How low can the energy of Si₂H₆ go?

34 nonrelativistic electrons move in the continuum among 8 fixed point nuclei: two of charge 14 and six of charge 1. All Coulomb terms are included. E is the infimum of the ground-state energy, in hartrees, over all positions of the nuclei at which balls around them don't overlap, of radius 1.4 bohr for Si and 0.6 bohr for H. Bound it by hand.

Final and intermediate bounds are rounded outwards (lower ones down, upper ones up) unless marked ≈, with the constant K rounded down. Gaps come from the printed bounds.

1. The united atom. Drop every repulsion, and give a nucleus of charge Z the share Z/34 of the kinetic energy. The Hamiltonian becomes an average of bare atoms of charge 34, whose shells fill as 2, 8, 18, 6:
E ≥ −578·(2 + 8/4 + 18/9 + 6/16) = −14739/4 ≥ −3685.

2. The nearest nucleus. The potential is linear in each nuclear charge, so at worst each is 0 or 14. By Baxter's inequality the whole potential energy is at least −Σ 29/dᵢ, where dᵢ is electron i's distance from the nearest nucleus. The kinetic energy at density ρ is at least K∫ρ^(5/3) (Lieb–Thirring), with K = 2.23 (Frank, Hundertmark, Jex and Nam), and Kρ^(5/3) − Wρ ≥ −cW₊^(5/2) with c = 0.4(0.6/K)^(3/2). Here c ≤ 0.0559. For W = 29/d − 29/0.18, ∫W₊^(5/2) ≤ 8·(5π²/4)·29^(5/2)·√0.18 ≤ 189700, so
E ≥ −0.0559·189700 − 34·29/0.18 ≥ −16083.

3. Neutral balls. By Lieb and Oxford, Σ 1/rᵢⱼ averages at least the Hartree energy D less 1.68∫ρ^(4/3). Since 1.68ρ^(4/3) ≤ 0.2ρ^(5/3) + 0.84²ρ/0.2, that costs 0.84²·34/0.2 ≤ 120.0 and leaves K = 2.03, with c ≤ 0.0643. Replace D by its tangent at a set of spherical clouds, each of which screens one nucleus to W = Z(1 − r/R)²/r within a radius R that fits in its ball. By Newton's theorem the clouds' mutual energy cancels the nuclear repulsion. Each cloud's own energy is 2Z²/(3R), and ∫W^(5/2) = (2048π/693)Z^(5/2)√R.
Si, with R = 0.71: 2·14²/(3·0.71) + 0.0643·(2048π/693)·14^(5/2)·√0.71 ≤ 553.0
H, with R = 0.6: 2·1²/(3·0.6) + 0.0643·(2048π/693)·1^(5/2)·√0.6 ≤ 1.574
So E ≥ −2·553.0 − 6·1.574 − 120.0 ≥ −1236.

4. Separate atoms as the trial state. For this bound, take the filling 1s² 2p⁶ 2s² 3d⁴, which needn't be the atom's own. Average over determinants and drop exchange. By Newton's theorem each pair repels by at most ⟨1/r⟩ of its later member, so each subshell sees a point charge Z* and can be hydrogenic. Within a nodeless one there is a further factor 1 − C(4n, 2n)/16ⁿ, at most 5/8 for 1s, 0.73 for 2p and 0.78 for 3d. Some combination of hydrogenic 1s and 2s is orthogonal to the 1s already chosen, and serves as 2s with energy at most −Z*²/8.
Si 1s²: Z* = 14 − 5/16 = 13.6875, energy −2·13.6875²/2 ≤ −187.3
Si 2p⁶: Z* = 14 − 2 − 2.5·0.73 = 10.175, energy −6·10.175²/8 ≤ −77.6
Si 2s²: Z* = 14 − 8 − 0.5 = 5.5, energy −2·5.5²/8 ≤ −7.5
Si 3d⁴: Z* = 14 − 10 − 1.5·0.78 = 2.83, energy −4·2.83²/18 ≤ −1.7
A hydrogen atom has −1/2.
Adding the atoms, E ≤ −2·274.1 − 6·1/2 ≤ −551.

Result: −1236 ≤ E ≤ −551. Relative to the trial state's total binding, 551, the gaps are 569% (united atom), 2819% (Baxter and Lieb–Thirring) and 124% (neutral balls). Step 1 isn't extensive: for 3 copies of Si₂H₆ the united atom gives −5202·(2 + 8/4 + 18/9 + 32/16 + 42/25) ≈ −50360, below step 2's −48249.